The form factor and inner probability of an electron screened by a frozen 1s cloud, for l = 1

One particle moves in the 3D continuum with H = −½∇² + V, where V = −9/r + (−1/r − 19/2) exp(−19r). Its lowest state with angular momentum l = 1 is ψ, with energy E₀. Enclose the form factor F = ⟨sin(qr)/(qr)⟩ at q = 5/2 and the inner probability P that r < 1, using trial functions that are r exp(−κr) times a polynomial of n terms. Bounds are rounded outwards. Widths are taken from the printed bounds; other table entries, intermediate steps and diagnostics use unrounded values.

The bound τ is rounded up, except where it multiplies another number. The table's energies E are rounded up too.

The cloud's potential is positive, so V ≥ −10/r, and the second l = 1 level is at least that Coulomb problem's, β = −50/9.

Take the radial trial function φ = (1 − r/10)g, with g = r exp(−9r/2). Averages over the density g²r² are [rᵏ exp(−μr)] = (19683/8)(k + 4)!/(9 + μ)^(k + 5). Hφ = hg, with h = 1/(5r) − 423/40 + 81r/80 + (−1/r − 47/5 + 19r/20) exp(−19r). The squared norm is 1 − 1/9 + 1/270 = 241/270, while [(1 − r/10)h] ≈ 9/20 − 2119/200 + 23/20 − 3/80 − 0.02401709 − 0.03190842 + 0.001157967 − 1.247243×10⁻⁵ ≈ −9.08728 and [h²] ≈ 92.5777. So E ≈ −10.181, which before rounding leaves the variance σ² ≈ 0.069710. By Temple and Eckart, φ's angle to ψ has tan θ ≤ τ = σ/(β − E) = 0.26403/4.6252 ≈ 0.0571.

Expanding ⟨ψ|A|φ⟩ about either state shows that their means differ by at most τ(Δ + Δ_ψ), where Δ and Δ_ψ are the standard deviations of A in φ and ψ. For A = sin(5r/2)/(5r/2), φ has ⟨A⟩ ≈ 0.6973 and ⟨A²⟩ ≈ 0.53552, so Δ = 0.2221. The gap limits ψ's spread: Aψ's excited part has the energy ½⟨A′²⟩, so Δ_ψ² ≤ ⟨A′²⟩/(2(β − E)) ≤ 0.4110², as |A′| ≤ 5/4. So ⟨A⟩ ≤ 0.6973 + 0.05708×(0.2221 + 0.4110) ≈ 0.7335, and likewise ⟨A⟩ ≥ 0.661.

In φ, P = 1 − (1500853/3856) exp(−9) ≈ 0.9520 = sin²(1.350). A projector's angle changes by at most θ ≤ 0.05703, so P lies in [0.924, 0.974].

Each row takes the round κ with the least τ, in a range set by a numerical estimate of ⟨r⟩, with round coefficients up to n = 2 and Ritz vectors beyond, all evaluated in exact rationals. The times leave out the search:
n | κ | ms | E | σ | τ | F in φ | in ψ | P in φ | in ψ
1 | 9/2 | 0.3 | −10.1816 | 0.353 | 0.0764 | 0.6855 | [0.636, 0.735] | 0.9450 | [0.905, 0.975]
2 | 9/2 | 1 | −10.1807 | 0.264 | 0.0571 | 0.6973 | [0.661, 0.734] | 0.9520 | [0.924, 0.974]
3 | 11/2 | 2 | −10.1828 | 0.0954 | 0.0207 | 0.6900 | [0.676, 0.704] | 0.9482 | [0.938, 0.957]
4 | no smaller τ found | – | – | – | – | – | – | – | –
6 | 6 | 6 | −10.1831 | 0.0346 | 0.00748 | 0.6893 | [0.6845, 0.6941] | 0.9468 | [0.9434, 0.9502]
8 | 13/2 | 10 | −10.1831 | 0.00334 | 0.000723 | 0.68931 | [0.68884, 0.68978] | 0.94684 | [0.94651, 0.94716]
12 | 8 | 16 | −10.1831 | 0.000543 | 0.000118 | 0.68931 | [0.68923, 0.68939] | 0.94683 | [0.94678, 0.94689]

The last intervals are 0.023% and 0.012% of their middles wide. Finite differences (uncertified) give F = 0.6893 and P = 0.9468, and the rest of the spectrum from −4.52, so β keeps 82% of the gap. The worked φ's true tan θ is 0.018, against 0.058. For F, the true Δ_ψ is 0.227, against the last row's bound of 0.411.